Squares of spin sums for a Heisenberg magnet on a graph of seven sites and eleven bonds

Site i has spin sᵢ and spin vector Sᵢ (ħ = 1). Enclose the lowest eigenvalue E₀ of
  (a) H = 4S₁·S₂ + 4S₁·S₃ + S₁·S₄ + 4S₂·S₃ + S₂·S₄ + S₃·S₄ + 4S₄·S₅ + 4S₄·S₆ + 4S₄·S₇ + 4S₅·S₇ + 4S₆·S₇, with all spins 1
  (b) H = S₁·S₂ + S₁·S₃ + S₁·S₄ + S₂·S₃ + S₂·S₄ + S₃·S₄ + S₄·S₅ + S₄·S₆ + S₄·S₇ + S₅·S₇ + S₆·S₇, with all spins 7/2

Bounds are rounded outwards (lower ones down, upper ones up). Percentages come from the rounded numbers as printed, and those for product states are rounded up.

(a) Each Sᵢ² is a number, so any diagonal may be added to the matrix of couplings. The diagonal (4, 4, 4, 9/2, 8, 8, 4) makes it positive semidefinite:
  2H + 4S₁² + 4S₂² + 4S₃² + (9/2)S₄² + 8S₅² + 8S₆² + 4S₇² = 2(S₄ + 2S₅ + S₇)² + 2(S₄ + 2S₆ + S₇)² + (1/2)(2S₁ + 2S₂ + 2S₃ + S₄)² + 2(S₁ + S₂ + S₃)².
So E₀ ≥ −[4·2 + 4·2 + 4·2 + (9/2)·2 + 8·2 + 8·2 + 4·2]/2 = −73/2 = −36.5. Not every square can vanish:
  (S₄ + 2S₅ + S₇)² ≥ 2. With A = S₄ + S₇ and B = S₅ it equals 2(A + B)² − A² + 2B², which is least when A + B, A and B have the spins 0, 1 and 1.
  (S₄ + 2S₆ + S₇)² ≥ 2. With A = S₄ + S₇ and B = S₆ it equals 2(A + B)² − A² + 2B², which is least when the spins are 0, 1 and 1.
  (2S₁ + 2S₂ + 2S₃ + S₄)² ≥ 2. With A = S₁ + S₂ + S₃ and B = S₄ it equals 2(A + B)² + 2A² − B², which is least when the spins are 1, 0 and 1.
This adds [2·2 + 2·2 + (1/2)·2]/2, and E₀ ≥ −32.

For an upper bound, take coherent spins in a plane, with sites 1 to 7 at 0°, 120°, 240°, 180°, 0°, 0°, 180°. Each bond gives its coupling times sᵢsⱼ times a cosine. Leaving out any zeros, ⟨H⟩ = 4·(−1/2) + 4·(−1/2) − 1 + 4·(−1/2) + 1/2 + 1/2 + 4·(−1) + 4·(−1) + 4 + 4·(−1) + 4·(−1) = −18. For classical vectors of lengths sᵢ the same identity gives H ≥ −73/4, so no product state is more than 1.4% deeper.

To do better, take the state with
  S₅ + S₆ (spin 2) and S₄ + S₇ (spin 2) coupled to spin 0, with scalar product −6
  the singlet S₁·S₂ = −2
  S₃ᶻ = 1
In a group of sites at its largest spin p, Sᵢ acts as sᵢ/p times the group's spin, and an inner bond gives sᵢsⱼ. A bond between separate factors of the state gives ⟨Sᵢᶻ⟩⟨Sⱼᶻ⟩. This gives ⟨H⟩ = 4·(−2) + 4·(−3/2) + 4·(−3/2) + 4 + 4·(−3/2) + 4·(−3/2) = −28.

Hence −32 ≤ E₀ ≤ −28, a gap of 14% of the trial energy's depth below the spectrum's mean (at 0). Numerically (uncertified) E₀ ≈ −32.0000, so the upper bound has all of the slack.

(b) The diagonal (1, 1, 1, 2, 2, 2, 1) makes the couplings positive semidefinite:
  2H + S₁² + S₂² + S₃² + 2S₄² + 2S₅² + 2S₆² + S₇² = (1/2)(S₄ + 2S₅ + S₇)² + (1/2)(S₄ + 2S₆ + S₇)² + (S₁ + S₂ + S₃ + S₄)².
So E₀ ≥ −[63/4 + 63/4 + 63/4 + 2·(63/4) + 2·(63/4) + 2·(63/4) + 63/4]/2 = −315/4 = −78.75. Also
  (S₄ + 2S₅ + S₇)² ≥ 7. With A = S₄ + S₇ and B = S₅ it equals 2(A + B)² − A² + 2B², which is least when the spins are 5/2, 6 and 7/2.
  (S₄ + 2S₆ + S₇)² ≥ 7. With A = S₄ + S₇ and B = S₆ it equals 2(A + B)² − A² + 2B², which is least when the spins are 5/2, 6 and 7/2.
This adds [(1/2)·7 + (1/2)·7]/2, and E₀ ≥ −301/4 = −75.25.

For an upper bound, take coherent spins in a plane, with sites 1 to 7 at 0°, 0°, 180°, 180°, 0°, 0°, 180°. Then ⟨H⟩ = 49/4 + (49/4)·(−1) + (49/4)·(−1) + (49/4)·(−1) + (49/4)·(−1) + 49/4 + (49/4)·(−1) + (49/4)·(−1) + 49/4 + (49/4)·(−1) + (49/4)·(−1) = −245/4 = −61.25. For classical vectors the same identity gives H ≥ −245/4, so this is a classical ground state.

To do better, take the state with
  S₄ + S₇ (spin 7) and S₂ + S₅ + S₆ (spin 21/2) coupled to spin 7/2 up, with scalar product −161/2 and ⟨S₂ᶻ⟩ = ⟨S₅ᶻ⟩ = ⟨S₆ᶻ⟩ = 161/54, ⟨S₄ᶻ⟩ = ⟨S₇ᶻ⟩ = −49/18
  the singlet S₁·S₃ = −63/4
The moments follow from a rule: if spins p and q are coupled to total spin S with Sᶻ = S, the first has the mean z component [S(S+1) + p(p+1) − q(q+1)]/(2S + 2). This gives ⟨H⟩ = −63/4 − 161/12 − 161/12 − 161/12 + 49/4 − 161/12 − 161/12 = −847/12 ≤ −70.5833.

Hence −75.25 ≤ E₀ ≤ −70.5833, a gap of 6.6% of the trial energy's depth below the spectrum's mean (at 0).